A one-dimensional cluster ABC with contact forces

The real line holds one particle A of mass 1, one particle B of mass 1 and one particle C of mass 5. H = Σpᵢ²/2mᵢ + Σgᵢⱼδ(xᵢ − xⱼ) over three pairs (ħ = 1), where g(AB) = 2, g(AC) = −3 and g(BC) = −4. Is ABC stable, and where is the bottom E of its spectrum?

Decimal bounds, including those on the margin of stability, are rounded outwards (lower ones down, upper ones up). Percentages come from the printed bounds.

A pair of reduced mass μ has the cusp exp(−κ|x|), with κ = −μg: κ(AB) = −2 × 1/2 = −1, κ(AC) = 3 × 5/6 = 5/2 and κ(BC) = 4 × 5/6 = 10/3. So AC is bound at −½ × 5/2 × 3 = −15/4 and BC is bound at −½ × 10/3 × 4 = −20/3.

Hall–Post: the internal kinetic energy is the sum of the pairs' relative ones with weights (mᵢ + mⱼ)/7, and each weight divides that pair's energy. Dropping the AB repulsion leaves E ≥ −(15/4)/(6/7) − (20/3)/(6/7) = −875/72 ≥ −12.1528.

Barta: E is at least the least Hψ/ψ of any positive ψ. The product ψ of the three cusps cancels every δ, and decays in each gap at the rate a = Σκ of the pairs spanning it. With vᵢ = −∂ᵢ ln ψ/mᵢ, the three orderings up to reflection have
ordering | a | v | Hψ/ψ = −Σ½mv² | probability
ABC | 3/2, 35/6 | −3/2, −13/3, 7/6 | −9/8 − 169/18 − 245/72 = −167/12 | 7/29
ACB | 3/2, 7/3 | −3/2, −1/6, 7/3 | −9/8 − 5/72 − 49/18 = −47/12 | 35/58
BAC | 7/3, 35/6 | −7/3, −7/2, 7/6 | −49/18 − 49/8 − 245/72 = −49/4 | 9/58
The least value, in ABC, proves E ≥ −167/12 ≥ −13.9167. The probabilities go as 1/Πa, and averaging gives E ≤ −2653/348 ≤ −7.6235.

The v need not be a gradient. Squaring ∂ᵢ + mᵢvᵢ proves E ≥ −max Σ½mv² whenever the separation speeds of two neighbours, before and after their exchange, add up to at least −2g: −4 for AB, 6 for AC and 8 for BC. The optimum rounds to this, with v reversed and negated in mirror images.
ordering | v | Σ½mv²
ABC | −0.97, −3.46, 0.88 | 8.39225
ACB | −2.19, −0.25, 3.41 | 8.36835
BAC | −1.61, −3.12, 0.94 | 8.37225
In ACB, for instance, AC has 1.94 + 4.06 = 6 with CAB and CB has 3.66 + 4.34 = 8 with ABC. Hence E ≥ −8.39225.

For an upper bound, let the rate in a gap depend freely on the two groups that it separates: a = 1.7 for A–BC, 2.8 for B–AC and 5.4 for C–AB.
ordering | probability | v | Σ½mv² | contacts Σga
ABC | 0.2828 | −1.7, −3.7, 1.08 | 11.21 | 3.4 − 21.6 = −18.2
ACB | 0.5455 | −1.7, −0.22, 2.8 | 5.486 | −5.1 − 11.2 = −16.3
BAC | 0.1717 | −2.8, −2.6, 1.08 | 10.22 | 5.6 − 16.2 = −10.6
The unrounded entries give E ≤ −7.9425, and sums of 3, 8 and 24 such functions give −8.0130, −8.0818 and −8.0951 (0.64 s).

Against E ≤ −8.0951, relative gaps are 50% for Hall–Post, 72% for Barta and 3.5% for the unrounded v, whose bound is −8.3774 (7 ms). Dropping the AB repulsion lowers that to −10.485. Uncertified, the optimum's multipliers (and the trial state) give probability 0.447 (0.506) to ACB, 0.346 (0.312) to ABC and 0.207 (0.182) to BAC, while ⟨δ⟩ is 0.67 (0.89) for AB, 1.95 (1.88) for AC and 3.06 (3.08) for BC.

Thresholds are −20/3 for A + BC, −15/4 for B + AC and 0 for C + AB. So ABC is stable, by at least 1.4284 and at most 1.7108, against A + BC.